Lehmann's and Ritz's bounds from two functions for a quadratic-plus-quartic potential in two dimensions

(a) A particle in two dimensions has H = −∇² + V with V = r⁴/20 + r²/4 (ħ²/2m = 1). E₀ < E₁ < … are its levels with angular momentum ℓ = 1. Enclose E₀ and E₁ with 2 × 2 matrices.
(b) As in (a), with V = r⁴/20 + 4r².

Bounds, including those on roots, are rounded outwards (lower ones down, upper ones up). Percentage gaps come from the rounded numbers as printed.

(a) Writing ψ = re^(iθ)f(r) makes f a radial function in 4 dimensions, with ∇²f = f″ + 3f′/r and weight r³.

The harmonic potential V₀ = r² has levels eₙ = 4n + 4. Since
  V − V₀ + 17/6 = r⁴/20 − 3r²/4 + 17/6 = (1/20)(r² − 15/2)² + 1/48 ≥ 0
min–max gives E₂ ≥ 12 − 17/6 = 55/6.

Put K = H − 55/6, and take χ₁ = φ = e^(−r²/2) and χ₂ = r²φ. Then Kχ₁ = (r⁴/20 − 3r²/4 − 31/6)φ and Kχ₂ = (r⁶/20 − 3r⁴/4 − 7r²/6 − 8)φ. Averaging over the normalized φ², ⟨rⁿ⁺²⟩/⟨rⁿ⟩ = (n + 4)/2, so ⟨r²⟩ = 2, ⟨r⁴⟩ = 6, ⟨r⁶⟩ = 24, ⟨r⁸⟩ = 120, ⟨r¹⁰⟩ = 720 and ⟨r¹²⟩ = 5040. Then
  A₁₁ = (χ₁, Kχ₁) = ⟨r⁴/20 − 3r²/4 − 31/6⟩ = 3/10 − 3/2 − 31/6 = −191/30
  A₁₂ = (χ₁, Kχ₂) = ⟨r⁶/20 − 3r⁴/4 − 7r²/6 − 8⟩ = 6/5 − 9/2 − 7/3 − 8 = −409/30
  A₂₂ = (χ₂, Kχ₂) = ⟨r⁸/20 − 3r⁶/4 − 7r⁴/6 − 8r²⟩ = 6 − 18 − 7 − 16 = −35
  B₁₁ = (Kχ₁, Kχ₁) = ⟨r⁸/400 − 3r⁶/40 + 11r⁴/240 + 31r²/4 + 961/36⟩ = 3/10 − 9/5 + 11/40 + 31/2 + 961/36 = 14749/360
  B₁₂ = (Kχ₁, Kχ₂) = ⟨r¹⁰/400 − 3r⁸/40 + 59r⁶/240 + 87r⁴/20 + 433r²/36 + 124/3⟩ = 9/5 − 9 + 59/10 + 261/10 + 433/18 + 124/3 = 8117/90
  B₂₂ = (Kχ₂, Kχ₂) = ⟨r¹²/400 − 3r¹⁰/40 + 107r⁸/240 + 19r⁶/20 + 481r⁴/36 + 56r²/3 + 64⟩ = 63/5 − 54 + 107/2 + 114/5 + 481/6 + 112/3 + 64 = 1082/5
and the overlaps are S = [[1, 2], [2, 6]]. A is negative definite, with determinant 33269/900.

Write E = 55/6 − s. Ritz's det(A + sS) = 0 is 1800s² − 16800s + 33269 = 0, with roots of at least 6.48188 and 2.85145. Lehmann's det(B + sA) = 0 is 598842s² − 5710935s + 11854384 = 0, with roots of at most 6.48335 and 3.05329. The latter is Ritz's method for 1/K on the vectors Kχ, and gives lower bounds on E₀ and E₁, since K has no third negative level.

So 2.68331 ≤ E₀ ≤ 2.68479 and 6.11337 ≤ E₁ ≤ 6.31522, gaps of 0.042% and 5.7% of the numerical spacing. The uncertified numerical values are 2.683786 and 6.196458.

(b) The harmonic potential V₀ = 4r² has levels eₙ = 2(4n + 4). Since
  V − V₀ = r⁴/20 ≥ 0
min–max gives E₂ ≥ 24.

Put K = H − 24, and take χ₁ = φ = e^(−r²) and χ₂ = r²φ. Then Kχ₁ = (r⁴/20 − 16)φ and Kχ₂ = (r⁶/20 − 8r² − 8)φ. Averaging over the normalized φ², ⟨rⁿ⁺²⟩/⟨rⁿ⟩ = (n + 4)/4, so ⟨r²⟩ = 1, ⟨r⁴⟩ = 3/2, ⟨r⁶⟩ = 3, ⟨r⁸⟩ = 15/2, ⟨r¹⁰⟩ = 45/2 and ⟨r¹²⟩ = 315/4. Then
  A₁₁ = (χ₁, Kχ₁) = ⟨r⁴/20 − 16⟩ = 3/40 − 16 = −637/40
  A₁₂ = (χ₁, Kχ₂) = ⟨r⁶/20 − 8r² − 8⟩ = 3/20 − 8 − 8 = −317/20
  A₂₂ = (χ₂, Kχ₂) = ⟨r⁸/20 − 8r⁴ − 8r²⟩ = 3/8 − 12 − 8 = −157/8
  B₁₁ = (Kχ₁, Kχ₁) = ⟨r⁸/400 − 8r⁴/5 + 256⟩ = 3/160 − 12/5 + 256 = 40579/160
  B₁₂ = (Kχ₁, Kχ₂) = ⟨r¹⁰/400 − 6r⁶/5 − 2r⁴/5 + 128r² + 128⟩ = 9/160 − 18/5 − 3/5 + 128 + 128 = 40297/160
  B₂₂ = (Kχ₂, Kχ₂) = ⟨r¹²/400 − 4r⁸/5 − 4r⁶/5 + 64r⁴ + 128r² + 64⟩ = 63/320 − 6 − 12/5 + 96 + 128 + 64 = 17907/64
and the overlaps are S = [[1, 1], [1, 3/2]]. A is negative definite, with determinant 98089/1600.

Write E = 24 − s. Ritz's det(A + sS) = 0 is 800s² − 18900s + 98089 = 0, with roots of at least 15.926367 and 7.698632. Lehmann's det(B + sA) = 0 is 3138848s² − 74198532s + 385544347 = 0, with roots of at most 15.926466 and 7.712314.

So 8.073534 ≤ E₀ ≤ 8.073633 and 16.287686 ≤ E₁ ≤ 16.301368, gaps of 0.0012% and 0.17% of the numerical spacing. The uncertified numerical values are 8.0735388 and 16.2897257.